Lower bounds from smaller clusters, for charges (−1, −2, +2, +2) of masses (10, 3, 1, 1) in a plane

Four point charges move in a continuous plane, with H = Σ pᵢ²/2mᵢ + Σᵢ<ⱼ qᵢqⱼ/rᵢⱼ and ħ = 1. Particles 1 to 4 have charges −1, −2, +2, +2 and masses 10, 3, 1, 1. E is the bottom of the spectrum, at zero total momentum, with identical particles symmetric in space. Labels such as 13 name groups of particles. Bound E by splitting H.

Bounds are rounded outwards (lower ones down, upper ones up), with each ν in the sums over pairs rounded down. Gaps, and percentages of them, come from the printed numbers.

If H is split into pieces, E is at least the sum of their ground energies. An attraction −g/r with kinetic energy νk²/2, where the momentum k is conjugate to the separation, has the ground energy −2g²/ν. An isolated pair has ν = 1/mᵢ + 1/mⱼ:
attracting pairs | g | ν | energy alone
13, 14 | 2 | 1.1 | −80/11
23, 24 | 4 | 4/3 | −24

Drop the repulsions (12, 34) and divide each particle's kinetic energy equally among its attractions. Rounded down, the pairs get ν₁₃ = ν₁₄ = 0.55; ν₂₃ = ν₂₄ = 2/3, so E ≥ −2[2 × 4/0.55 + 2 × 16/(2/3)] ≥ −125.10. Better, particle 1 gives 0.5 to 13 and 0.5 to 14; 2 gives 0.5 to 23 and 0.5 to 24; 3 gives 0.36 to 13 and 0.64 to 23; 4 gives 0.36 to 14 and 0.64 to 24. Then ν₁₃ = ν₁₄ = 0.41; ν₂₃ = ν₂₄ = 0.8066, and E ≥ −2[2 × 4/0.41 + 2 × 16/0.8066] ≥ −118.37.

At zero total momentum p₁ can be eliminated, and any combination Σcₙpₙ with cⱼ − cᵢ = 1 (and c₁ = 0) is conjugate to the separation of i and j. A semidefinite program picks
k₁₃ = 0.402p₂ + p₃ + 0.27p₄, ν₁₃ = 0.565
k₁₄ = 0.402p₂ + 0.27p₃ + p₄, ν₁₄ = 0.565
k₂₃ = −0.341p₂ + 0.659p₃ − 0.145p₄, ν₂₃ = 1.077
k₂₄ = −0.341p₂ − 0.145p₃ + 0.659p₄, ν₂₄ = 1.077
To three decimals, Σνk² is 0.433p₂² + 1.097p₃² + 1.097p₄² + 0.199p₂·p₃ + 0.199p₂·p₄ + 0.199p₃·p₄, and twice the kinetic energy is 0.433p₂² + 1.1p₃² + 1.1p₄² + 0.2p₂·p₃ + 0.2p₂·p₄ + 0.2p₃·p₄. Unrounded, the latter minus the former is positive semidefinite. So E ≥ −2[2 × 4/0.565 + 2 × 16/1.077] ≥ −87.75.

A triple can also keep part of a repulsion. Each takes a positive part of the kinetic form, which fixes its three ν (rounded here, with their shares of the isolated values; the rest of each is spent in triples that lack that pair). Its energy is at least inf (hφ)/φ for its Hamiltonian h and any φ > 0 (Barta). Here log φ is a polynomial of 255 terms in compactified distances, and Bernstein expansions verify the infimum. With optimized shares:
134: potential −0.56/r₁₃ − 0.56/r₁₄ + 0.68/r₃₄, with ν₁₃ = 0.1878 (17%), ν₁₄ = 0.1878 (17%), ν₃₄ = 0.0622 (3.1%). Its pair 13 alone would have −3.340, and the triple is above −3.540.
234: potential −2.76/r₂₃ − 2.76/r₂₄ + 3.32/r₃₄, with ν₂₃ = 0.7748 (58%), ν₂₄ = 0.7748 (58%), ν₃₄ = 0.6632 (33%). Its pair 23 alone would have −19.66, and the triple is above −20.318.
123 (and likewise 124): potential −1.44/r₁₃ − 1.24/r₂₃ + 1/r₁₂, with ν₁₃ = 0.6465 (59%), ν₂₃ = 0.5183 (39%), ν₁₂ = 0.0487 (11%). Its pair 13 alone would have −6.415, and the triple is above −9.855, by a smaller φ of 71 terms.
So E ≥ −3.540 − 20.318 − 2 × 9.855 ≥ −43.57.

From above, 200 correlated Gaussians give E ≤ −35.87, in ball arithmetic. Relative to that energy:
pieces | E ≥ | gap | seconds
pairs, equal shares | −125.10 | 249% | –
pairs, tuned shares | −118.37 | 230% | –
pairs, mixed momenta | −87.75 | 145% | 0.02
triples | −43.57 | 21% | 150
Thus −43.57 ≤ E ≤ −35.87, from the row for triples. Triples close 85% of the gap that pairs leave.

The rest is uncertified. The triples' own trial energies add up to −41.94, so up to about 21% of their gap comes from bounding them, and the rest from the splitting. With the repulsions dropped, the best triples would give about −83.0. In the Gaussian state the repulsion is 10.3 (12) and 17.6 (34), or 54% of the pairs' gap of 51.88. Each triple's mean in that state exceeds its bound. The last column is the loss, relative to |E|, of the best splitting without that triple and its copies.
triple | mean | excess, over all copies | loss without it
134 | −2.116 | 1.424 | 2.3%
234 | −17.964 | 2.354 | 39%
123 (×2) | −7.897 | 3.916 | 40%

The relaxations' optimal ⟨1/r⟩, beside the Gaussian state's:
pairs | coupling | pairs' optimum | triples' optimum | Gaussians
12 | +2 | dropped | 4.7 | 5.13
13, 14 | −2 | 14.2 | 8.2 | 6.58
23, 24 | −4 | 14.9 | 9.1 | 9.16
34 | +4 | dropped | 3.1 | 4.40